A stack of four layers of electrons and holes

Fermions with the Coulomb interaction fill parallel planes, each with density 1/(πr_s²) and a neutralizing background in that plane, with no tunnelling. In Hartree units, we bound the ground-state energy per particle, ε, for d = 20, 40 and 100.

Layer | Height z | Charge | r_s | Flavours | Principal masses
1 | 0 | −1 | 40 | 2 | 1, 9
2 | d | 1 | 50 | 2 | 5, 20
3 | 2d | 1 | 40 | 1 | 5
4 | 3d | 1 | 30 | 2 | 1

Bounds on ε are rounded outwards (lower ones down, upper ones up). Gaps and the trial's gain come from the printed numbers.

A layer with ν flavours has kinetic energy at least t = 1/(ν m r_s²), and its Fermi sea has the exchange energy −8/(3π√ν r_s), with m the masses' geometric mean and exchange reduced by the ellipse. From above, each layer is independently a sea, a polarized sea or a crystal (a polarized determinant of Gaussians on a triangular lattice). Let x be its share of the particles.

Layer | Share x | t | Exchange | Best state | Kinetic | Potential
1 | 225/994 | 0.000104 | −0.0139 | crystal | 0.00132 | −0.02627
2 | 144/994 | 0.0000200 | −0.0117 | crystal | 0.000433 | −0.02165
3 | 225/994 | 0.000125 | −0.0212 | crystal | 0.000778 | −0.02682
4 | 400/994 | 0.000556 | −0.0200 | crystal | 0.00308 | −0.03426
So Σxt = 0.00028 and ε ≤ −0.0271.

From below (Onsager, Lieb–Narnhofer), smear each charge of layer i, and its background, over a ball of radius Rᵢ, and let zᵢⱼ be the layers' distances. By Newton's theorem that can only lower repulsion, and leaves attraction alone if Rᵢ + Rⱼ ≤ zᵢⱼ. The smeared energy is positive, once the self-energies 3x/(5R) are added. A sheet's potential is −2πn|z|, so unsmearing the backgrounds costs xᵢ⟨|zᵢⱼ + h − h′| − zᵢⱼ⟩/r_s,j² for each ordered pair of layers, h and h′ being heights in their balls. Within a layer that's 18xR/(35r_s²). For hollow shells 3/5 and 18/35 become 1/2 and 2/3.

d = 20 | 1 | 2 | 3 | 4
R | 11 | 9 | 28.8 | 28.3
R/r_s | 0.28 | 0.18 | 0.72 | 0.94
self-energy | 0.01235 | 0.00966 | 0.00472 | 0.00853
own background | 0.00080 | 0.00027 | 0.00210 | 0.00651
Opposite charges about touch for 1–2 (11 + 9 ≤ 20) and 1–3 (11 + 28.8 ≤ 40). The overlap 3–4 (28.8 + 28.3 > 20) costs 0.00121 and 2–3 (9 + 28.8 > 20) costs 0.00011. So ε ≥ 0.00028 − 0.03526 − 0.00968 − 0.00132, which certifies −0.0460.

d = 40 | 1 | 2 | 3 | 4
R | 21.5 | 18.5 | 37.3 | 31.1
R/r_s | 0.54 | 0.37 | 0.93 | 1.0
self-energy | 0.00632 | 0.00470 | 0.00364 | 0.00776
own background | 0.00156 | 0.00055 | 0.00271 | 0.00715
Opposite charges about touch for 1–2 (21.5 + 18.5 ≤ 40). The overlap 3–4 (37.3 + 31.1 > 40) costs 0.00019 and 2–3 (18.5 + 37.3 > 40) costs 0.00001. So ε ≥ 0.00028 − 0.02242 − 0.01197 − 0.00020, which certifies −0.0344.

d = 100 | 1 | 2 | 3 | 4
R | 43 | 54 | 43 | 32
R/r_s | 1.1 | 1.1 | 1.1 | 1.1
self-energy | 0.00316 | 0.00161 | 0.00316 | 0.00755
own background | 0.00313 | 0.00161 | 0.00313 | 0.00736
No two layers' balls overlap. So ε ≥ 0.00028 − 0.01548 − 0.01523, which certifies −0.0305.

ε ≥ | d = 20 | d = 40 | d = 100
equal shells | −0.0550 (R = 10) | −0.0353 (R = 20) | −0.0322 (R = 31)
unequal shells | −0.0437 | −0.0340 | −0.0317
unequal balls | −0.0460 | −0.0344 | −0.0305
best gap/0.0274, the trial's gain over Σxt | 61% | 25% | 12%